Handy–Bessis bounds for the well x⁶ + 10x³ + 3x² + x

A particle on the whole line has H = p² + V, with V = x⁶ + 10x³ + 3x² + x and ħ = 2m = 1. Bound the lowest level, E₀.

Bounds, including derived ones, are rounded outwards (lower ones down, upper ones up). Widths come from the printed numbers.

The lowest state has no node, so μₜ = ∫xᵗψ dx are the moments of a positive measure. For a test function h, (H − E)h = R with
  R = −h″ + (x⁶ + 10x³ + 3x² + x − E)h.
At E = E₀, ∫Rψ dx = 0. Taking h = xᵗ gives
  μₜ₊₆ + 10μₜ₊₃ + 3μₜ₊₂ + μₜ₊₁ − Eμₜ − t(t − 1)μₜ₋₂ = 0
With μ₀ = 1, in terms of E, μ₁, μ₂, μ₃, μ₄ and μ₅,
  μ₆ = E − μ₁ − 3μ₂ − 10μ₃
  μ₇ = Eμ₁ − μ₂ − 3μ₃ − 10μ₄
  μ₈ = 2 + Eμ₂ − μ₃ − 3μ₄ − 10μ₅
  μ₉ = −10E + 16μ₁ + 30μ₂ + 100μ₃ + Eμ₃ − μ₄ − 3μ₅

Their Hankel matrix must be positive. For instance,
  μ₄μ₆ − μ₅² = Eμ₄ − μ₁μ₄ − 3μ₂μ₄ − 10μ₃μ₄ − μ₅² ≥ 0
Where that fails, some h has R > 0, which the integral above forbids at E₀. At E = −14,
  h = x⁶ − 13x⁴ + 70x² + 79.6x + 31.6
  h″ = 30x⁴ − 156x² + 140
  R = x¹² − 13x¹⁰ + 10x⁹ + 73x⁸ − 49.4x⁷ + 6.6x⁶ + 687x⁵ + 794x⁴ + 624.8x³ + 1310.4x² + 1146x + 302.4
R is positive, with minimum 0.26 at x ≈ −1.64. As h > 0 too, the local energy E + R/h exceeds E, and E₀ > −14 (Barta).
At E = −8,
  h = x⁸ + 7x⁷ + 15x⁶ + 4x⁵ − 18x⁴ − 7.5x³ + 16.7x² + 20.3x + 8.3
  h″ = 56x⁶ + 294x⁵ + 450x⁴ + 80x³ − 216x² − 45x + 33.4
  R = x¹⁴ + 7x¹³ + 15x¹² + 14x¹¹ + 55x¹⁰ + 164.5x⁹ + 116.7x⁸ − 76.7x⁷ − 52.7x⁶ − 135.5x⁵ − 348.4x⁴ + 20.6x³ + 394.8x² + 215.7x + 33
R is positive, with minimum 0.42 at x ≈ −0.341. Here h changes sign at x ≈ −2.21 and −0.886. Kept only where h < 0, so that hR < 0, the test function is a trial state of energy below E, so E₀ < −8.
The table has the best bounds found as more moments are used, each with an exactly checked h. Diagonalization guides the search for E. The interval's width is relative to the first excitation energy, E₁ − E₀ ≈ 10.6.

moments up to | matrix size | E₀ | width | seconds
x⁶ | 4 | ≥ −18.3 | — | 0.01
x⁸ | 5 | ≥ −18.3 | — | 0.01
x¹⁰ | 6 | ≥ −14.5 | — | 0.02
x¹² | 7 | [−13.1, 0.2] | 1.3 | 0.02
x¹⁴ | 8 | [−13.1, −8.8] | 0.41 | 0.03
x¹⁶ | 9 | [−11.9, −9.4] | 0.24 | 0.03
x²⁰ | 11 | [−11.26, −10.70] | 0.053 | 0.05
x²⁴ | 13 | [−10.933, −10.80] | 0.013 | 0.08
x²⁸ | 15 | [−10.908, −10.881] | 0.0025 | 0.1
x³² | 17 | [−10.8967, −10.8915] | 4.9×10⁻⁴ | 0.1
x⁴⁰ | 21 | [−10.89336, −10.89317] | 1.8×10⁻⁵ | 0.3

Any positive factor may multiply both the measure and the test function, which changes the recursion. With moments up to x²⁰, and factors scaled to the diagonalized state's size:

factor | E₀ | width
exp(−0.04x²) | [−11.23, −10.68] | 0.052
exp(−0.1x²) | [−11.19, −10.66] | 0.050
exp(−0.3x²) | [−11.06, −10.57] | 0.046
exp(−0.01x⁴) | [−11.17, −10.71] | 0.043
exp(−0.02x⁴) | [−11.10, −10.72] | 0.036
exp(−0.05x⁴) | [−10.96, −10.76] | 0.019

With the factor exp(−0.05x⁴),
  R = −h″ + 0.4x³h′ + (0.96x⁶ + 10x³ + 3.6x² + x − E)h
  0.96μₜ₊₆ + 10μₜ₊₃ + 0.4(t + 9)μₜ₊₂ + μₜ₊₁ − Eμₜ − t(t − 1)μₜ₋₂ = 0
At E = −13,
  h = x⁶ + 6x⁵ + 12x⁴ + 10x³ + 6x² + 3.7x + 1.9
  h′ = 6x⁵ + 30x⁴ + 48x³ + 30x² + 12x + 3.7
  h″ = 30x⁴ + 120x³ + 144x² + 60x + 12
  R = 0.96x¹² + 5.76x¹¹ + 11.52x¹⁰ + 19.6x⁹ + 71.76x⁸ + 158.152x⁷ + 183.224x⁶ + 198x⁵ + 199.4x⁴ + 49.8x³ − 55.46x² − 10x + 12.7
R is positive, with minimum 0.56 at x ≈ −1.64. Also h > 0, so E₀ > −13.

moments up to | E₀ with this factor | width | seconds
x⁶ | ≥ −17.5 | — | 0.01
x⁸ | [−16.1, 21.5] | 3.5 | 0.03
x¹⁰ | [−14.5, −5.1] | 0.89 | 0.03
x¹² | [−12.2, −5.2] | 0.66 | 0.03
x¹⁴ | [−11.8, −9.1] | 0.25 | 0.03
x¹⁶ | [−11.6, −10.60] | 0.094 | 0.04
x²⁰ | [−10.96, −10.76] | 0.019 | 0.06
x²⁴ | [−10.909, −10.878] | 0.0029 | 0.08
x²⁸ | [−10.8963, −10.8916] | 4.4×10⁻⁴ | 0.1
x³² | [−10.89341, −10.89275] | 6.2×10⁻⁵ | 0.1
x⁴⁰ | [−10.893256, −10.893243] | 1.2×10⁻⁶ | 0.3

Let E* be the lowest level for V = x⁶ + 10x³ + 1.5x² + x. With test functions exp(−0.05x⁴) h,
  R = −h″ + 0.4x³h′ + (0.96x⁶ + 10x³ + 2.1x² + x − E)h
  0.96μₜ₊₆ + 10μₜ₊₃ + 0.1(4t + 21)μₜ₊₂ + μₜ₊₁ − Eμₜ − t(t − 1)μₜ₋₂ = 0
  μ₆ = (50E − 50μ₁ − 105μ₂ − 500μ₃)/48
  μ₇ = (50Eμ₁ − 50μ₂ − 125μ₃ − 500μ₄)/48
  μ₈ = (100 + 50Eμ₂ − 50μ₃ − 145μ₄ − 500μ₅)/48
At E = −16,
  h = x⁶ + 7x⁵ + 18.7x⁴ + 25x³ + 19.4x² + 9.3x + 2.603
  h′ = 6x⁵ + 35x⁴ + 74.8x³ + 75x² + 38.8x + 9.3
  h″ = 30x⁴ + 140x³ + 224.4x² + 150x + 38.8
  R = 0.96x¹² + 6.72x¹¹ + 17.952x¹⁰ + 34x⁹ + 93.124x⁸ + 225.628x⁷ + 344.68888x⁶ + 407.2x⁵ + 443.46x⁴ + 328.68x³ + 100.7663x² + 1.403x + 2.848
R is positive, with minimum 0.022 at x ≈ −1.65. Also h > 0, so E* > −16.
At E = −5,
  h = x⁴ + 2x³ + x + 1
  h′ = 4x³ + 6x² + 1
  h″ = 12x² + 12x
  R = 0.96x¹⁰ + 1.92x⁹ + 10.96x⁷ + 24.66x⁶ + 7.6x⁵ + 17x⁴ + 22.5x³ − 8.9x² − 6x + 5
R is positive, with minimum 0.87 at x ≈ −0.870. Here h changes sign at x ≈ −2.12 and −0.641, so E* < −5.
Moments up to x⁴⁰ put E* in [−14.521551, −14.521536], and E* − E₀ in [−3.628308, −3.628280].